Enclosing the natural occupation numbers of BSe

BSe has a bond of 1.75 Å, with z pointing from B to Se. Ĥ is the Coulomb Hamiltonian of 9 electrons (30 more are frozen) in 8 orbitals: 8σ² 9σ² 4π⁴ 10σ¹ of Hartree–Fock (ROHF) in cc-pVTZ, and the 3 virtual combinations closest to the STO-3G space. Its rounded integrals define a finite-basis problem, not the continuum one. Energies are in mEh, with totals counted from E(ROHF) = −2424.517 Eh. The spin-averaged Fock levels are 8σ −923 (74% on Se), 9σ −534 (72% on Se), 4π −379 (78% on Se), 10σ −216 (94% on B), 5π 169 (78% on B) and 11σ 533 (52% on B). Percentages are uncertified weights of orbitals on atoms and, below, of vectors in excitations i → a of the ROHF determinant (only the largest are listed).

ψ is the lowest of 616 ²A₁ states (in C₂v), and n₁ ≥ … ≥ n₈ are the eigenvalues of its spin-summed one-electron density matrix. Given sharp floors L under its energy and β under the next level, bound them from the energies E and occupations of trial states φ: Ritz vectors in the Hartree–Fock determinant's Krylov spaces. Bounds are rounded outwards. Widths are taken from the printed bounds; other table entries, intermediate steps and diagnostics use unrounded values.

As an exception, sums of occupations come from their rounded bounds. The margin (±) from Weyl's inequality is rounded up.

The second ²A₁ level (47% 9σ → 10σ), rounded down, is β = 143. A verified Cholesky factorization of Ĥ − β plus a rank-one term proves that only ψ lies below it (this step needs the whole matrix, and is not timed below). A converged Temple bound gives L ≈ −69.2961. By Eckart, the angle between φ and ψ has sin²θ ≤ (E − L)/(β − L). Half of any orbital's occupation is a probability, sin²α, and no measurement separates two states by more than their angle, so α moves by at most θ. By min–max this holds for each n_k.

Krylov 4 lies 4.0249 above L, so θ ≤ arcsin √(4.0249/212.296) ≈ 0.1382. Its n₆ = 0.0459 has α = 0.1520, so ψ's lies between 2 sin²(0.1520 − θ) and 2 sin²(0.1520 + θ), in [0.0003, 0.1638]. Its n₄ = 1.9601 has α = 1.4290, so ψ's lies between 2 sin²(1.4290 − θ) and 2 sin²(1.4290 + θ), in [1.847, 2]. Weyl's inequality with the trace distance gives only n₆ = 0.0459 ± 0.276, which does not even prove it positive. The last column divides by the uncertified true n₆ = 0.0583.
φ | dimension | ms to find φ | E − L | θ ≤ | true θ (uncertified) | n₄ of φ | of ψ | n₆ of φ | of ψ | width/n₆
ROHF | 1 | <0.1 | 69.3 | 0.609 | 0.30 | 2 | [1.347, 2] | 0 | [0, 0.653] | 11
Krylov 2 | 2 | 2 | 16.6 | 0.284 | 0.18 | 1.9746 | [1.702, 2] | 0.0254 | [0, 0.298] | 5.1
Krylov 4 | 4 | 3 | 4.02 | 0.139 | 0.10 | 1.9601 | [1.847, 2] | 0.0459 | [0.0003, 0.1638] | 2.8
Krylov 6 | 6 | 5 | 1.19 | 0.0749 | 0.056 | 1.9516 | [1.895, 1.987] | 0.0559 | [0.017, 0.116] | 1.7
Krylov 8 | 8 | 6 | 0.287 | 0.0368 | 0.026 | 1.9492 | [1.923, 1.970] | 0.0578 | [0.035, 0.085] | 0.86
Krylov 12 | 12 | 9 | 0.0229 | 0.0104 | 0.0085 | 1.9484 | [1.941, 1.955] | 0.0578 | [0.051, 0.065] | 0.24
Krylov 16 | 16 | 11 | 0.00109 | 0.00227 | 0.0016 | 1.9479 | [1.9464, 1.9494] | 0.0583 | [0.0567, 0.0599] | 0.055

With Krylov 16's θ ≤ 0.00227:
occupation | φ's natural orbital | in φ | α | in ψ
n₁ | 87% 8σ | 1.9975 | 1.5355 | [1.99717, 1.99782]
n₂ | 87% 9σ | 1.9655 | 1.4391 | [1.9643, 1.9667]
n₃, n₄ | 100% 4π | 1.9479 | 1.4087 | [1.9464, 1.9494]
n₅ | 100% 10σ | 1.0021 | 0.7864 | [0.9975, 1.0066]
n₆, n₇ | 100% 5π | 0.0583 | 0.1716 | [0.0567, 0.0599]
n₈ | 100% 11σ | 0.0226 | 0.1064 | [0.0216, 0.0236]

The weak occupations, from n₆ on, add up to [0.1350, 0.1434], while 9 less the others gives [0.130, 0.149]. Between 0.02 and 1.98, a common rule for choosing active orbitals, lie n₂ to n₈, and provably no others. Lowering L by 0.1 would widen n₆ to [0.044, 0.074], by 1 to [0.021, 0.114] and by 10 to [0, 0.283].

Varying B–Se, with new orbitals, Krylov 16 gives:
B–Se | E − L | β − L | θ ≤ | n₄ of φ | of ψ | n₆ of φ | of ψ
1.50 Å | 0.000196 | 262 | 0.000866 | 1.9577 (4π) | [1.9572, 1.9583] | 0.0463 (5π) | [0.0457, 0.0468]
1.75 Å | 0.00109 | 212 | 0.00227 | 1.9479 (4π) | [1.9464, 1.9494] | 0.0583 (5π) | [0.0567, 0.0599]
2.00 Å | 0.00621 | 161 | 0.00622 | 1.9399 (4π) | [1.9356, 1.9442] | 0.0706 (5π) | [0.0661, 0.0754]
2.40 Å | 0.0486 | 105 | 0.0216 | 1.8935 (9σ) | [1.873, 1.913] | 0.0819 (5π) | [0.065, 0.100]
2.80 Å | 0.0376 | 73 | 0.0227 | 1.8849 (9σ) | [1.862, 1.906] | 0.0841 (5π) | [0.066, 0.104]

So n₆ rises at each step up to 2.00 Å.